Band bottom of a hexagonal array of quantum dots with space group P3₁

A particle in the infinite continuum has H = −∇²/(4π²) + V. The cell is spanned by two unit vectors 120° apart and a perpendicular one of length 1.6. With centres in fractional coordinates, V = −0.6 in balls of radius 0.24 centred at (1/3, 0.05, 0), (43/60, 2/3, 2/3) and (0.95, 17/60, 1/3); V = −1 in balls of radius 0.12 centred at (1/60, 0.35, 1/60), (1/3, 59/60, 41/60) and (0.65, 2/3, 0.35); and V = 0 elsewhere. Bound its least energy E₀.

Bounds are rounded outwards (lower ones down, upper ones up), and each term in a sum's upper bound is rounded up. Percentage widths come from the printed numbers.

The balls fill f = 3×(4π/3)×0.24³/(1.6×√3/2) ≈ 0.12537 and 3×(4π/3)×0.12³/(1.6×√3/2) ≈ 0.015671 of the cell. So ⟨V⟩ ≈ −0.090893, its variance is σ² ≈ 0.05254, and −1 ≤ E₀ ≤ −0.0908. Wave vectors are listed in the reciprocal basis, so exp(2πi G·r) is periodic for integers G = (h, j, l), and |G|² = (4/3)[h² + hj + j² + (75/256)l²]. The ground state is periodic, and every wave but the constant has kinetic energy t = |G|² ≥ 0.390625. Temple's bound fails, since 0.390625 − 1 doesn't exceed ⟨V⟩. Capping all those t at 0.390625 lowers H to 0.390625 + V minus 0.390625 times the projector on the constant. So E is a lower bound if 0.390625 + V − E is positive, with harmonic mean at least 0.390625. At E = −0.6206 that mean is 1/(0.12537/0.411225 + 0.015671/0.011225 + 0.858959/1.011225) ≈ 0.39210.

The Fourier coefficients are V(G) = Σ V f F S, where F = 3(sin x − x cos x)/x³ at x = 2π|G| × radius, and S is the mean of exp(−2πi G·r) over the centres. Let w sum |V(G)|² over a set of equivalent G, so that by Parseval the w total σ². Among the first shells, it vanishes for (0, 0, 1) and (0, 0, 2). Off the constant, H ≥ t − 1, so by the Schur complement any E below −0.609375 with Σ w/(t − 1 − E) ≤ ⟨V⟩ − E is a lower bound. Try E = −0.6094, with F and w calculated from unrounded values:

G | count | t | x | F | S | w | w/(t − 0.3906) ≤
(1, 0, 0) | 6 | 4/3 | 1.74, 0.87 | 0.728, 0.926 | 0.081 + 0.140i, −0.031 − 0.054i | 0.000381 | 0.00041
(1, 0, 1) | 6 | 331/192 | 1.98, 0.99 | 0.659, 0.905 | −0.484 − 0.838i, 0.991 − 0.104i | 0.01169 | 0.00877
(0, 1, 1) | 6 | 331/192 | 1.98, 0.99 | 0.659, 0.905 | −0.097 − 0.169i, −0.058 + 0.006i | 0.000602 | 0.00046
(1, 0, 2) | 6 | 139/48 | 2.57, 1.28 | 0.479, 0.845 | −0.097 − 0.169i, 0.018 − 0.056i | 0.000342 | 0.00014
(0, 1, 2) | 6 | 139/48 | 2.57, 1.28 | 0.479, 0.845 | 0.967, −0.667 − 0.740i | 0.004638 | 0.00186
(0, 0, 3) | 2 | 225/64 | 2.83, 1.41 | 0.398, 0.814 | 1, 0.951 − 0.309i | 0.003569 | 0.00115

The remaining 0.0313, or 60% of σ², has t ≥ 4 and adds at most 0.00868. The total, 0.02147, is under ⟨V⟩ − E ≥ 0.51850, so E₀ ≥ −0.6094, which beats −0.6206.

Now keep all waves below t = Λ, and write [g] for a function's matrix in them. Schur's bound subtracts ([V²] − [V]²)/(Λ − 1 − E) from [V]. Capping the kinetic energy at Λ replaces [V] by [1/(Λ + V − E)]⁻¹ − Λ + E, since a positive g is at least [1/g]⁻¹. Either way, E is a lower bound if t plus that matrix has no eigenvalue below E.

waves | Λ | Ritz (upper) | Schur | capped | width/(⟨V⟩ − E₀) | time
1 | 0.391 | −0.09 | −0.70 | −0.63 | 3467% | 4 ms
23 | 2.90 | −0.098 | −0.122 | −0.118 | 128% | 5 ms
43 | 4.39 | −0.1045 | −0.1125 | −0.1115 | 45% | 7 ms
135 | 8.85 | −0.1057 | −0.1083 | −0.1082 | 16% | 43 ms
391 | 52/3 | −0.10624 | −0.10714 | −0.10710 | 5.5% | 0.8 s
989 | 31.1 | −0.10647 | −0.10681 | −0.10680 | 2.1% | 11 s

So −0.10680 ≤ E₀ ≤ −0.10647. The table's percentages take ⟨V⟩ − E₀ as 0.015577. From 135 waves on, the width falls about as Λ^−1.6. The Ritz state has kinetic energy 0.018, and 18% and 1.8% of its weight in the two sets of balls, which fill 13% and 1.6%.

Second-order perturbation theory has Σw/t ≈ 0.00029 + 0.00678 + 0.00035 + 0.00012 + 0.00160 + 0.00102, plus at most 0.00783. Its energy, in [−0.1089, −0.1010], isn't placed on either side of E₀ by these bounds.

At other strengths:

V scaled by | ⟨V⟩ | capped, one wave | E₀ from 391 waves
−1 | 0.0909 | 0.0352 | [0.07848, 0.07908]
0.25 | −0.0227 | −0.0354 | [−0.02364, −0.02358]
1 | −0.0909 | −0.6206 | [−0.10710, −0.10624]
4 | −0.3636 | −3.6163 | [−0.745, −0.725]